Seven quantum particles joined as a network of 9 bonds: bounds from springs

Seven distinguishable particles of mass 1 move in the two-dimensional continuum at zero total momentum. They are bonded along 13, 23, 25, 34, 36, 45, 46, 56, 57, and H = Σpᵢ²/2mᵢ + Σ_bonds v(r), with ħ = 1. Bound the ground-state energy E for v = −1/r and v = r.

Bounds are rounded outwards (lower ones down, upper ones up), and the constants in their formulas in the safe direction; error margins can move even an exact value by one in its last digit. Percentages come from the printed numbers.

If the kinetic energy is at least Σap², with each p conjugate to its bond, then E is at least the sum of the lowest levels e(a) of ap² + v. The naive split divides each particle's 1/2m equally among its bonds. Any springs kr²/2 on the bonds give a split that wastes nothing: if their ground state has ⟨r²⟩ = D on a bond, then a = kD²/2 and p = Σₗ⟨rₗ·r⟩pₗ/⟨r²⟩ (optimized Hall–Post). In the tables D, a and e are rounded down in turn, and sums count each bond of a row. For k = 1 the normal modes' z = ω² solve (z − 2)(z − 4)(z² − 5z + 3)(z² − 7z + 7) = 0, and are 0.697, 1.21, 2, 4, 4.30, 5.79, so Σω = ΣD ≈ 9.829.
bonds | naive a | D | a
13, 57 | 1/2 + 1/8 = 5/8 | 1.30395 | 0.85014
23, 25 | 1/4 + 1/8 = 3/8 | 1.10595 | 0.61156
34, 36, 45, 56 | 1/8 + 1/6 = 7/24 | 1.00240 | 0.50240
46 | 1/6 + 1/6 = 1/3 | 0.99999 | 0.49999

For v = −1/r, scaling gives e(a) = −1/a. The best springs obey k ∝ 1/D^(3/2), solved by iteration (0.06 s) and rounded.
bond | naive e | e at k = 1 | tuned k | D | a | e
13 (×2) | −1.600 | −1.177 | 0.29 | 2.3231 | 0.7825 | −1.278
23 (×2) | −2.667 | −1.636 | 0.67 | 1.3245 | 0.5876 | −1.702
34 (×4) | −3.429 | −1.991 | 0.94 | 1.0607 | 0.5287 | −1.892
46 | −3.000 | −2.001 | 1 | 1.0153 | 0.5154 | −1.941
Summing over bonds gives E ≥ −25.250 (naive), −15.591 (k = 1) and −15.469 (tuned k). Parabolas α + 0.905 kr²/2 that touch v lie above it, so envelope theory gives Σα + Σω ≤ −11.596 + 8.127 × √0.905, and E ≤ −3.864. A Gaussian with variances sD has ⟨H⟩ ≤ 2.0316/s − 9.9339/√s, so E ≤ −12.143 at s = 0.167. Write it as exp(−ρ²/4s). Any function of this hyperradius ρ sees at most −0.67720∇² − 32.207/ρ in 12 dimensions, the operator that reproduces those terms, so E ≤ −12.658.
Thus −15.469 ≤ E ≤ −12.658. Relative to the best upper bound, the three splits fall short by 99%, 23% and 22%, and the envelope misses by 69%. Tuning the springs closes 4% of the gap left at k = 1.

For v = r, scaling gives e(a) ≥ 1.73721 a^(1/3). The best springs obey k ∝ 1/√D, solved by iteration (0.06 s) and rounded.
bond | naive e | e at k = 1 | tuned k | D | a | e
13 (×2) | 1.485 | 1.64569 | 0.84 | 1.41461 | 0.84047 | 1.63943
23 (×2) | 1.252 | 1.47456 | 0.94 | 1.13659 | 0.60716 | 1.47102
34 (×4) | 1.152 | 1.38102 | 1 | 1.00793 | 0.50796 | 1.38610
46 | 1.204 | 1.37881 | 1 | 0.99999 | 0.49999 | 1.37881
Summing over bonds gives E ≥ 11.286 (naive), 13.14339 (k = 1) and 13.14411 (tuned k). Parabolas α + 0.997 kr²/2 that touch v lie above it, so envelope theory gives Σα + Σω ≤ 4.769 + 9.546 × √0.997, and E ≤ 14.301. A Gaussian with variances sD has ⟨H⟩ ≤ 2.38627/s + 11.9401 √s, so E ≤ 13.194 at s = 0.543. Functions of its hyperradius see at most −0.795424∇² + 3.51929 ρ in 12 dimensions, so E ≤ 13.182.
Thus 13.14411 ≤ E ≤ 13.182. Relative to the best upper bound, the three splits fall short by 14%, 0.29% and 0.29%, and the envelope misses by 8.5%. Tuning the springs closes 2% of the gap left at k = 1.